Nine spin-½ electrons on Haldane's sphere at 2l = 7 with V₀ and V₁ repulsion, total spin 1/2

N = 9 spin-½ electrons share the 8 orbitals of one Landau level on a sphere, a finite shell with l = 7/2. That is one flux quantum below the value 2l = N − 1 of the ferromagnetic ν = 1 state. With n_m the number of pairs of angular momentum 2l − m (spin triplets for odd m, singlets otherwise), and Haldane's pseudopotentials V_m as coefficients,
H = n₀ + 0.75 n₁.
Bound the lowest energy E with total spin S = 1/2.

Bounds are rounded outwards (lower ones down, upper ones up), and the certificate's constant down. Gaps come from the printed numbers.

The 8 numbers n_m ≥ 0 sum to 36, of which S(S + 1)/2 + 3N(N − 2)/8 = 24 are triplets. Spread evenly over the pair states they give 13.357, the mean energy of all 2,352 states with S = S_z = 1/2. The best S = 1/2 vector in 313 occupation states (20 ms) gives E ≤ 10.431. Gaps to the upper bound are given as shares of the 2.926 gained below that mean.

Minimizing ⟨H⟩ over mean n_m, under conditions that every state obeys, bounds E from below. The rank-k density multipole has the square G_k = 9 + 2 Σ R_k(m) n_m ≥ 0, where the 6j symbol in R_k(m) = 8(−1)^m{7/2 7/2 7−m; 7/2 7/2 k} makes it a polynomial in x = (7 − m)(8 − m)/31.5 − 1: R₁ = x, R₂ = (63 x² + 2 x − 21)/40. The spin density gives G′_k = 27 + 2 (Σ_triplet − 3 Σ_singlet) R_k n_m ≥ 0. The seven holes form h_m = n_m − (1/8) w_m ≥ 0 pairs in a channel of w_m states, so n₀ ≥ 15/8, n₁ ≥ 39/8, n₂ ≥ 11/8 and so on.
With G₁ alone, the minimum 5.190 has n₁ = 609/88, n₂ = 12 and n₃ ≈ 17.08, where R₁ ≈ 0.333, −0.048, −0.365 and G₁ = 0.
With G₁ and G₂ alone, the minimum 7.319 has n₀ ≈ 7.32, n₂ ≈ 4.68, n₃ ≈ 22.10 and n₇ ≈ 1.90, where R₂ ≈ 0.467, −0.524, −0.333, 1.000 and G₁ = G₂ = 0.
With G₁, …, G₅ alone, the minimum 7.801 has n₀ ≈ 6.76, n₁ ≈ 1.39, n₂ ≈ 5.24, n₃ ≈ 18.75 and n₅ = 139/36, where R₅ ≈ 0.016, −0.124, 0.363, −0.446, 0.524 and G₁ = G₂ = G₅ = 0.
With G₁, …, G₆ alone, the minimum 8.243 has n₀ ≈ 5.55, n₁ ≈ 3.59, n₂ ≈ 6.45, n₃ ≈ 15.84, n₅ ≈ 3.38 and n₇ ≈ 1.19, where R₆ ≈ 0.002, −0.026, 0.124, −0.333, −0.333, 1.000 and G₁ = G₂ = G₅ = G₆ = 0.
Each row gives the bound, and the multipole that its minimum violates most (relative to its constant term), both from unrounded n_m.
conditions | E ≥ | gap | worst multipole | time
G_k, k ≤ 1 | 5.190 | 179% | G₂ = −20 | <1 ms
G_k, k ≤ 2 | 7.319 | 106% | G₅ = −11 | <1 ms
G_k, k ≤ 3 | 7.319 | 106% | G₅ = −11 | <1 ms
G_k, k ≤ 4 | 7.319 | 106% | G₅ = −11 | <1 ms
G_k, k ≤ 5 | 7.801 | 90% | G′₁ = −22 | <1 ms
G_k, k ≤ 6 | 8.243 | 75% | G′₁ = −14 | <1 ms
all G_k, G′_k | 8.872 | 53% | all ≥ 0 | 1 ms
+ holes | 8.973 | 50% | all ≥ 0 | 2 ms

A rounded certificate for the full linear program subtracts
0.4678 G₁ + 0.2406 G₂ + 0.0362 G₅ + 0.0183 G₆ + 0.0443 G′₁ + 0.1206 h₄ + 0.3256 (triplets − 24)
from H, leaving the constant −0.14228 and pair energies ≥ 0.25317. So E ≥ 36·0.25317 − 0.14228 ≥ 8.971. The best trial state's excess of 1.460 over that sits, by unrounded values, in G₂ (52%), G′₁ (18%), h₄ (11%), G₅ (8%) and G₁ (8%), with the other 3% in smaller terms. The unrounded certificate, which isn't printed, proves the stronger 8.973.

For cubic O, O†O + OO† has no three-body part, so it constrains the n_m too. Its positivity for O = a†a†a† (T1: 16 blocks up to 3×3, 20 ms) gives 9.535 (gap 31%). Adding O = a†a†a (T2: 21 blocks up to 8×8, 50 ms) gives 9.947 (gap 17%). In all, 9.947 ≤ E ≤ 10.431, with the lower bound from the run with T2, whose own certificate isn't printed.

The mean n_m at each optimum, and the structure factor from all the unrounded n_m (uncertified):
m | x | spread evenly | linear program | + T1, T2 | best trial
0 | 0.78 | 5.00 | 4.90 | 4.70 | 4.89
1 | 0.33 | 11.14 | 5.43 | 7.00 | 7.39
2 | −0.05 | 3.67 | 5.40 | 4.67 | 4.13
3 | −0.37 | 7.71 | 14.89 | 12.20 | 11.65
4 | −0.62 | 2.33 | 0.88 | 2.05 | 2.26
5 | −0.81 | 4.29 | 2.96 | 4.22 | 4.40
6 | −0.94 | 1.00 | 0.82 | 0.58 | 0.72
7 | −1.00 | 0.86 | 0.73 | 0.58 | 0.56
G_k/9 for k = 1, …, 7, linear program: 0, 0, 1.81, 1.50, 0, 0, 0.50.
+ T1, T2: 0.00, 0.21, 1.52, 0.98, 0.34, 0.19, 0.45.
Best trial: 0.03, 0.35, 1.44, 0.86, 0.37, 0.22, 0.48.

The same conditions, spin by spin:
S | E ≥ | E ≤
1/2 | 9.947 | 10.431
3/2 | 10.383 | 11.017
5/2 | 11.113 | 11.693
7/2 | 12.211 | 12.844
The ground state must have S = 1/2 or 3/2. A Zeeman term −B S_z forces S = 7/2 when B > 1.731, and can't when 0 ≤ B < 0.597.